Second-order perturbation theory made rigorous: a lower bound on the ¹P° energy of Sb⁴³⁺

In Sb⁴³⁺, N = 8 electrons move around a fixed nucleus of charge Z = 51. In atomic units their nonrelativistic Hamiltonian is H = Σ h_i + Σ 1/r_ij, with h = −½∇² − Z/r and the second sum over the 28 pairs. We bound E, the lowest energy with total spin S = 0, orbital angular momentum L = 1 and odd parity, in the continuum and not just in a basis set. H conserves those and the z components of S and L, so we fix them all. States and levels of H always mean those of this sector. Working is shown rounded, but the final bounds have been verified in interval arithmetic from the exact integrals. Bounds on E are rounded outwards, and the windows between them come from the printed numbers. Some other working uses unrounded values, so its last digits may not match, and a number printed as zero may only be small.

Shells and pairs
The levels of h are −Z²/2n², which is −1300.5 for the K shell (1s) and −325.125 for the L shell (2s and 2p). Call everything orthogonal to them external, or X. There h ≥ −Z²/18 = −144.5. The lowest occupation of the shells is K²L⁶, with a one-electron energy of −(7/4)Z² = −4551.75. Its only ¹P° term comes from the configuration 1s² 2s 2p⁵. Call it Φ. Here are the hydrogenic pair states ψ, with the mean number of pairs that Φ has in each. The last column is the squared norm of the part of ψ/r₁₂ in which both electrons are external.
pair | number | ⟨r₁₂⟩ | ⟨1/r₁₂⟩ | both external
1s² ¹S | 1 | 0.04289 | 31.88 | 498
1s2s ¹S | 1/2 | 0.1210 | 11.82 | 94.6
1s2s ³S | 3/2 | 0.1228 | 9.584 | 2.57
1s2p ¹P° | 5/2 | 0.1002 | 13.25 | 49.1
1s2p ³P° | 15/2 | 0.1055 | 11.51 | 11.4
2s² ¹S | 0 | 0.1660 | 7.670 | –
2s2p ¹P° | 2 | 0.1319 | 9.762 | 33.4
2s2p ³P° | 3 | 0.1746 | 6.773 | 4.14
2p² ¹S | 2/3 | 0.1340 | 11.06 | 85.3
2p² ³P | 6 | 0.1415 | 8.367 | 9.38
2p² ¹D | 10/3 | 0.1385 | 9.443 | 33.4
The pairs 2s² ¹S and 2p² ¹S have the same symmetry. The element between them is 0.03701 for r₁₂.

The upper bound
Summed over the pairs, the repulsion is 31.88 + (1/2)·11.82 + (3/2)·9.584 + (5/2)·13.25 + (15/2)·11.51 + 2·9.762 + 3·6.773 + (2/3)·11.06 + 6·8.367 + (10/3)·9.443 = 300.5, so the hydrogenic state has the energy −4251.2. With Z − q in place of Z in its orbitals, it has −(7/4)(Z² − q²) + 5.893(Z − q). That is least at q = 1.68, and gives E ≤ −4256.1. Hydrogenic orbitals with the separate charges 50.6 for 1s, 48.9 for 2s and 47.7 for 2p, made orthogonal in order of n, give E ≤ −4259.1.

Floors under the other states
Bazley's inequality says that 1/r₁₂ ≥ Π(Π r₁₂ Π)⁻¹Π for any projector Π on pair states. For each pair we may choose Π according to where the other electrons are, since that commutes with everything that acts on the pair. Take Π to project on the KK, KL or LL pair states, whichever makes the number of K electrons 2. The resulting Hamiltonian conserves the occupation of the shells. With two K electrons, each pair within the K and L shells keeps a repulsion of 1/⟨r₁₂⟩. The exception is 2s² ¹S with 2p² ¹S, whose 2 × 2 matrix has to be inverted. That gives them 6.421 and 7.955, with −1.774 between them. All other pairs keep nothing.

In K²L⁵X, the K and L electrons must have spin 1/2. Of such terms, 1s² 2s² 2p³ ²D° keeps the least repulsion, 23.31 + 8.265 + 3·8.145 + (3/2)·9.984 + (9/2)·9.477 + 6.421 + (3/2)·7.582 + (9/2)·5.726 + (3/2)·7.065 + (3/2)·7.220 = 178.6. In the same way, each other occupation that occurs in the sector has a floor under its energy.
occupation | one-electron energy ≥ | lowest term | repulsion kept | floor
K²L⁵X | −4371.1 | 1s² 2s² 2p³ ²D° | 178.6 | −4192.5
K²L⁴X² | −4190.5 | 1s² 2s² 2p² with 1s² 2p⁴ ³P | 132.6 | −4057.9
KL⁷ | −3576.4 | – | 0 | −3576.4
KL⁶X | −3395.8 | – | 0 | −3395.8
KL⁵X² | −3215.1 | – | 0 | −3215.1
L⁷X | −2420.4 | – | 0 | −2420.4
L⁶X² | −2239.8 | – | 0 | −2239.8
Of the remaining occupations that symmetry doesn't rule out, K²L³X³ has the lowest floor, −3916.1.
Φ itself keeps a repulsion of 239.8, for an energy of −4311.9. So far, then, E ≥ −4312.0.

Treating Φ exactly
We needn't give up any repulsion in Φ. Let μ = ⟨Φ|H|Φ⟩ = −4251.2, and let R = (H − μ)Φ be the residual. Divide the states orthogonal to Φ into parts, such that H is at least the operator that equals μ + g_c on part c, and let w_c be the squared norm of R in that part. For a state aΦ + Σ χ_c, completing the square in each χ_c gives
⟨H − μ + x⟩ ≥ x|a|² + Σ [2 Re(a⟨χ_c|R⟩) + (x + g_c)|χ_c|²] ≥ [x − Σ w_c/(x + g_c)]|a|².
So E ≥ μ − x whenever every x + g_c is positive and x ≥ Σ w_c/(x + g_c). This is the Feshbach–Schur, or Löwdin, bound. Each gap g_c is a floor less μ.

Since Φ is an eigenstate of Σ h_i, R is just the part of (Σ 1/r_ij)Φ that is orthogonal to Φ. Its weight in K²L⁴X² is 2·33.4 + 3·4.14 + (2/3)·85.3 + 6·9.38 + (10/3)·33.4 = 304. Its weight in K²L⁵X can be estimated from the spherical mean Y(r) of the potential that an outer electron feels from the others. The external part of Y times its orbital has a squared norm of ⟨Y²⟩ less the part within K and L, which is 4527 − 4065 = 462 for 2s and 5359 − 4912 = 446 for 2p. That adds up to 2694 over the outer electrons, and with exchange and the other moves it is 2314. Its whole squared norm is the variance σ² = 3764, and the lowest gap is g = 58.7. Temple's inequality would give x = σ²/g = 64.1. Our inequality with a single part needs x(x + 58.7) = 3764, or x = 38.7. But not all of R lies at the lowest floor. With one part for each occupation, x = 28.8:
part | weight w | gap g | w/(x + g)
K²L⁵X | 2314 | 58.7 | 26.4
K²L⁴X² | 304 | 193.3 | 1.4
KL⁷ | 96.2 | 674.8 | 0.1
KL⁶X | 283 | 855.5 | 0.3
KL⁵X² | 259 | 1036 | 0.2
L⁷X | 9.64 | 1831 | 0.0
L⁶X² | 498 | 2011 | 0.2

Step 1
We can divide a part further by the hydrogenic shell n of its external electrons, counting the continuum as n = ∞. Beyond shell n, each has h ≥ −Z²/2(n + 1)². At each step we try separating the next shell wherever we can, as far as n = 4 for one external electron and n = 3 for two.

Fixing the angular momentum l of a lone external electron fixes the parity of the others and limits their L, which can rule out their lowest term. In each part of K²L⁵X that isn't yet divided by l, we try separating the l with the most weight among those that would raise the floor.

The Hamiltonian H′ behind the floors discards D = H − H′ ≥ 0, whose mean in Φ is Δ = 300.5 − 239.8 = 60.7. With P = |Φ⟩⟨Φ|, our bound amounts to dropping (1 − P)D(1 − P). If we drop (1 − τP)D(1 − τP) instead, R is multiplied by τ, and Φ loses (1 − τ)²Δ. Writing s = Σ w_c/(x + g_c), the condition becomes x ≥ (1 − τ)²Δ + τ²s, which at the best τ is x ≥ sΔ/(s + Δ).

Of the seven divisions that we try, we list the best two.
try | x falls by
separate n = 3 in K²L⁵X | 5.9
separate l = 1 in K²L⁵X | 1.1
use the discarded repulsion | 8.0
So we use the discarded repulsion. Then x = 20.7, with s = 31.5.

Step 2
Of the seven divisions that we try, we list the best three.
try | x falls by
separate n = 3 in K²L⁵X | 3.5
separate l = 1 in K²L⁵X | 0.6
separate n = 3 in K²L⁴X² | 0.2
So we separate n = 3 in K²L⁵X. Then x = 17.3, with:
part | weight w | gap g | w/(x + g)
K²L⁵X with n = 3 for X | 852 | 58.7 | 11.2
K²L⁵X with n ≥ 4 for X | 1462 | 121.9 | 10.5

Step 3
The floors don't need any repulsion in Φ. So where Π would put a pair's electron back in the L shell to make K²L⁶, we can instead project on pairs with that electron in shell n = 3. The largest eigenvalue of r₁₂ is under 13.62/Z with a K partner and 16.81/Z with an L partner, so that shell's floor in K²L⁵X rises by 51(2/13.62 + 5/16.81) = 22.7. But Φ then keeps only its KK repulsion, so Δ grows to 277.2.

Of the eight divisions that we try, we list the best three.
try | x falls by
separate l = 1 in K²L⁵X with n = 3 for X | 0.3
separate n = 4 in K²L⁵X | 0.7
separate n = 3 in K²L⁴X² | 0.2
let the n = 3 electron of K²L⁵X feel the repulsion | −2.4
So we separate n = 4 in K²L⁵X. Then x = 16.5, with:
part | weight w | gap g | w/(x + g)
K²L⁵X with n = 4 for X | 234 | 121.9 | 1.7
K²L⁵X with n ≥ 5 for X | 1228 | 151.2 | 7.3

Step 4
Of the eight divisions that we try, we list the best three.
try | x falls by
separate l = 1 in K²L⁵X with n = 3 for X | 0.3
separate l = 1 in K²L⁵X with n ≥ 5 for X | 0.1
separate n = 3 in K²L⁴X² | 0.2
let the n = 3 electron of K²L⁵X feel the repulsion | −2.0
So we separate l = 1 in K²L⁵X with n = 3 for X, for which the lowest term is 1s² 2s 2p⁴ ²D. Then x = 16.2, with:
part | weight w | gap g | w/(x + g)
K²L⁵X with l = 1 and n = 3 for X | 724 | 64.4 | 9.0
K²L⁵X with l ≠ 1 and n = 3 for X | 129 | 58.7 | 1.7

Step 5
Of the seven divisions that we try, we list the best three.
try | x falls by
separate l = 1 in K²L⁵X with n = 4 for X | 0.0
separate l = 1 in K²L⁵X with n ≥ 5 for X | 0.1
separate n = 3 in K²L⁴X² | 0.2
let the n = 3 electron of K²L⁵X feel the repulsion | −2.0
So we separate n = 3 in K²L⁴X². Then x = 16.0, with:
part | weight w | gap g | w/(x + g)
K²L⁴X² with n = 3 for an X | 49.0 | 193.3 | 0.2
K²L⁴X² with n ≥ 4 for both X | 255 | 319.7 | 0.8

Step 6
Of the six divisions that we try, we list the best three.
try | x falls by
separate l = 1 in K²L⁵X with n = 4 for X | 0.0
separate l = 1 in K²L⁵X with n ≥ 5 for X | 0.1
separate n = 3 in KL⁵X² | 0.0
let the n = 3 electron of K²L⁵X feel the repulsion | −1.9
We keep a try only if it lowers x by at least 0.2, before rounding. Here none does, so we stop.

The proof
Take x = 16.1. The lowest gap of any state is 58.7, so every x + g_c is positive, and Σ w_c/(x + g_c) = 723.76/80.547 + 128.57/74.818 + 234.13/138.04 + 1227.5/167.30 + 49.021/209.39 + 254.65/335.83 + 96.218/690.94 + 282.52/871.57 + 259.42/1052.2 + 9.6398/1846.9 + 498.31/2027.6 = 21.69. With Δ = 60.73, that makes sΔ/(s + Δ) = 15.98 ≤ x. So E ≥ μ − 16.1, with μ ≥ −4251.3.

Result
−4267.4 ≤ E ≤ −4259.1. The window of 8.3 is 2.8% of the hydrogenic state's repulsion, where Bazley's inequality alone left 52.9. For comparison, we try the hydrogenic states of four other terms, each at its best q. Only 1s² 2s² 2p⁴ ³P comes out below our window. It has a repulsion of 5.662Z, so with q = 1.62 its energy is at most −4267.5. That proves that the lowest ¹P° state lies at least 0.1 above the lowest ³P state.